(s + p)⊗t₁ᵤ pseudo-Jahn–Teller model: bounds on ⟨N⟩

A level |s⟩ (σz = −1) and three degenerate levels |i⟩ (σz = +1) are mixed by three degenerate vibrations aᵢ. Their number of quanta, N = Σaᵢ†aᵢ, has no cut-off, and in units of one quantum
H = N + 0.25σz + 0.6Σᵢ(|s⟩⟨i| + |i⟩⟨s|)(aᵢ + aᵢ†).
Enclose ⟨N⟩ in the lowest of the states that H connects to |s⟩ with no quanta.

Bounds are rounded outwards (lower ones down, upper ones up), and pivots are rounded down. Widths come from the printed numbers.

Rotations and reflections leave one state for each N: (Σaᵢ†²)ʲ on the starting state for N = 2j, and Σaᵢ†|i⟩⟨s| on that for N = 2j+1. Raising an |s⟩ state gives Σaᵢaᵢ† = N + 3 as the squared norm, and lowering it gives N. In this chain d(n) = ⟨n|H|n⟩ and β(n) = ⟨n−1|H|n⟩², counting sites from 0.
d(2j) = 2j − 0.25, β(2j) = 0.36(2j).
d(2j+1) = (2j+1) + 0.25 = 2j + 1.25, β(2j+1) = 0.36(2j+3).
Thus d = −0.25, 1.25, 1.75, 3.25, 3.75, 5.25, 5.75, 7.25, … and β = 0, 1.08, 0.72, 1.8, 1.44, 2.52, 2.16, 3.24, ….

The lowest state is a trial state for H + εN, whose lowest level therefore obeys E(ε) ≤ E(0) + ε⟨N⟩. So E(0) is needed from above, and E(±ε) from below. The state ψ = (100, −59, 23, −8, 2) has Σψ² = 14078 and Σdψ² = −2500 + 4351.25 + 925.75 + 208 + 15 = 3000, and the links subtract 2(5900√1.08 + 1357√0.72 + 184√1.8 + 16√1.44) ≥ 15097.9, so ⟨H⟩ ≤ (3000 − 15097.9)/14078 ≤ −0.8593. Its own value of N, (3481 + 1058 + 192 + 16)/14078 ≈ 0.337, is no bound.

For ε = 0.05, d(2j) = 2.1j − 0.25 and d(2j+1) = 2.1j + 1.3. For any weight q > 0, a link can lower the energy by at most qψ(n)² + (β/q)ψ(n−1)², by a completed square. So H ≥ diag R, with R(n) = d(n) − q(n) − β(n+1)/q(n+1) and q(0) = 0. The weights q(2j) = 0.64(2j) and q(2j+1) = 0.64(2j+3) give
R(2j) = 2.1j − 0.25 − 0.64(2j) − 0.5625 = 0.82j − 0.8125,
R(2j+1) = 2.1j + 1.3 − 0.64(2j+3) − 0.5625 = 0.82j − 1.1825.
Beyond site 4, R(n) ≥ R(5) = 0.4575 ≥ x = −0.8433, so there the pivots of H − x, eliminated inwards by p(n) = d(n) − x − β(n+1)/p(n+1), are at least q(n). From q(5) = 4.48, rounding down:
p(4): 4.7933 − 2.52/4.48 → 4.2308
p(3): 4.2433 − 1.44/4.2308 → 3.9029
p(2): 2.6933 − 1.8/3.9029 → 2.2321
p(1): 2.1433 − 0.72/2.2321 → 1.8207
p(0): 0.5933 − 1.08/1.8207 → 0.0001
All are positive, so E(0.05) ≥ −0.8433.

For ε = −0.05, d(2j) = 1.9j − 0.25 and d(2j+1) = 1.9j + 1.2. The same q gives R(2j) = 0.62j − 0.8125 and R(2j+1) = 0.62j − 1.2825. Beyond site 4, R(n) ≥ R(5) = −0.0425 ≥ x = −0.8773, and from q(5) = 4.48:
p(4): 4.4273 − 2.52/4.48 → 3.8648
p(3): 3.9773 − 1.44/3.8648 → 3.6047
p(2): 2.5273 − 1.8/3.6047 → 2.0279
p(1): 2.0773 − 0.72/2.0279 → 1.7222
p(0): 0.6273 − 1.08/1.7222 → 0.0001
So E(−0.05) ≥ −0.8773.

Hence ⟨N⟩ ≥ (−0.8433 + 0.8593)/0.05 = 0.32 and ⟨N⟩ ≤ (−0.8593 + 0.8773)/0.05 = 0.36. With more digits in the energies, and ⟨N⟩ ≈ 0.339 as the scale:
last site kept | ε | lower | upper | width/⟨N⟩
2 | ±0.1 | 0.12 | 0.54 | 1.2
2 | ±0.01 | −1.53 | 2.20 | 11
2 | ±0.001 | −18.3 | 19.0 | 110
4 | ±0.1 | 0.316 | 0.366 | 0.15
4 | ±0.01 | 0.315 | 0.363 | 0.14
4 | ±0.001 | 0.12 | 0.56 | 1.3
9 | ±0.1 | 0.318 | 0.364 | 0.14
9 | ±0.01 | 0.3365 | 0.3411 | 0.014
9 | ±0.001 | 0.33858 | 0.33904 | 0.0014

The curvature −E″(0) ≈ 0.45 adds about 0.45|ε| to the width at small ε, while errors in the energies are divided by |ε|. From the row with last site 9 and ε = ±0.001, 0.33858 ≤ ⟨N⟩ ≤ 0.33904.